Linear HHeH³⁺ along a magnetic field of 2.4e8 T

Nuclei of charges 1, 2 and 1 are fixed on the z axis at −0.4, 0 and 0.4, at distances r₁, r₂ and r₃ from the electron. In atomic units the nonrelativistic electron has H = ½(p + A)² − 500 − 1/r₁ − 2/r₂ − 1/r₃, with A = 500(−y, x, 0), so B = 1000, and the lowest Landau level is at 0. In the 3D continuum, enclose E, the lowest level with L_z = −3.

Bounds, including those on constants and percentages, are rounded outwards (lower ones down, upper ones up), as are the least and greatest depths. Gaps and percentages come from the printed numbers.

A share 0.022 of p²/2 holds the united charge's level n = 4 at −0.5/0.022, and lowers the Landau level by 2000(1 − √0.978) ≈ 22.1, so E ≥ −44.9.

The Landau level n costs 1000n. Let Vₙ(z) be the attraction's element between levels 0 and n. A unit charge at the origin has V₀ = √500·[(15 − 18ζ² + 12ζ⁴ − 8ζ⁶)g + 30ζ − 16ζ³ + 8ζ⁵]/48, with ζ = √500·|z| and g = √π exp(ζ²) erfc ζ. That peaks at (5/16)√(500π) ≤ 12.39, where (Vₙ/V₀)² = 1/16, 9/640 and 5/1024 for n = 1, 2, 3, and falls as 1/|z| − 0.004/|z|³. On n ≥ 1, a computed matrix norm gives 1/r ≤ 0.43n√B, so the attraction uses at most 4·0.43/√1000 ≤ 0.055 of those levels' cost. Completing the square on them puts E between the lowest levels of the 1D wells V₀ (of all the nuclei) and
  W = V₀ + Y/0.945,  Y = Σ Vₙχₙ over all n ≥ 1.
Freezing z gives χₙ = Vₙ/(1000n), and Schur's test allows the smoothed χₙ = (1000n + ½p_z²)⁻¹Vₙ. The table's Y is summed from unrounded Vₙ.
z | axial attraction | V₀ | V₁ | V₂ | frozen Y | smoothed Y
0 | ∞ | 29.7 | 6.25 | 2.9 | 0.045 | 0.039
0.2 | 16.7 | 15.4 | 0.553 | 0.048 | 3.1e-4 | 3.4e-4
0.4 | ∞ | 18.5 | 3.16 | 1.5 | 0.011 | 0.0098
0.4225 | 50.4 | 17.7 | 2.75 | 1.2 | 0.0085 | 0.0077
0.445 | 27.9 | 16.2 | 2.02 | 0.71 | 0.0044 | 0.0043
0.49 | 16.3 | 13.2 | 0.948 | 0.21 | 9.2e-4 | 0.0010
0.58 | 10.0 | 9.42 | 0.255 | 0.024 | 6.5e-5 | 7.3e-5
0.85 | 5.38 | 5.32 | 0.0278 | 4.9e-4 | 7.7e-7 | 7.9e-7
2.2 | 1.85 | 1.85 | 8.29e-4 | 9.4e-7 | 6.9e-10 | 6.9e-10

The nodes of u″ = −q²u, q² = 2(depth + ε), count the levels below ε. Take ε = −18.5 with the frozen W's greatest depth in each step, and ε = −15.7 with V₀'s least. Start from u′(0) = 0, by symmetry, and carry q and u′/u unrounded.
z | greatest | q | final u′/u | least | q | final u′/u
0 to 0.03 | 29.7 | 4.73 | −0.677 | 27.8 | 4.92 | −0.731
0.03 to 0.05 | 27.9 | 4.34 | −1.07 | 25.5 | 4.43 | −1.14
0.05 to 0.08 | 25.6 | 3.77 | −1.55 | 22.1 | 3.58 | −1.58
0.08 to 0.1 | 22.2 | 2.72 | −1.75 | 20.3 | 3.03 | −1.82
0.1 to 0.14 | 20.4 | 1.95 | −2.04 | 17.5 | 1.90 | −2.12
0.14 to 0.18 | 17.7 | 1.26i | −2.16 | 15.8 | 0.447 | −2.33
0.18 to 0.28 | 16 | 2.24i | −2.11 | 14.8 | 1.34i | −2.80
0.28 to 0.36 | 17.6 | 1.34i | −2.37 | 15 | 1.18i | −3.45
0.36 to 0.44 | 18.6 | 0.447 | −2.94 | 16.5 | 1.26 | −4.96
0.44 to 0.54 | 16.6 | 1.95i | −3.61 | 10.7 | 3.16i | −7.67
Beyond 0.54 the depths 10.8 and 0 add a node if u′/u < −3.92 and −5.60. With 0 and 1 nodes in z > 0, −18.5 ≤ E ≤ −15.7.

With fine steps, and χ₁ to χ_N smoothed and used in the trial f(z)(|0⟩ + Σχₙ|n⟩):
N | lower | upper | gap/binding | seconds
0 | −17.1852 | −17.1755 | 0.056% | 0.6
1 | −17.1847 | −17.1824 | 0.013% | 0.6
3 | −17.1846 | −17.1831 | 0.0087% | 0.6
10 | −17.1846 | −17.1831 | 0.0087% | 0.6
40 | −17.1846 | −17.1831 | 0.0087% | 0.6
Relative gaps use the electron's binding energy at the best upper bound, 17.1831, or about 468 eV. The adiabatic approximation, which keeps V₀ alone, has its level between −17.1763 and −17.1755. So the fine steps account for a gap of at most 0.0047%, and that approximation misses between 0.039% and 0.053% of the binding. The binding energy is overstated 2.6 times by the shared kinetic energy.

The adiabatic state has ⟨V₀⟩ ≈ 19.5 and √⟨z²⟩ ≈ 0.241 (uncertified), and rms distance from the axis √(8/1000) ≈ 0.0894.

At spacing R the nuclei repel with (9/2)/R:
R | E from | to | total from | to
0.1 | −24.245 | −24.241 | 20.755 | 20.759
0.2 | −21.446 | −21.443 | 1.054 | 1.057
0.3 | −19.032 | −19.029 | −4.032 | −4.029
0.4 | −17.185 | −17.183 | −5.935 | −5.933
0.6 | −14.816 | −14.814 | −7.316 | −7.314
0.8 | −13.565 | −13.562 | −7.940 | −7.937
1.6 | −12.029 | −12.027 | −9.217 | −9.214
These points don't bracket a minimum. A lone He⁺ with L_z = −3 has its lowest level between −10.756 and −10.754, below every total here.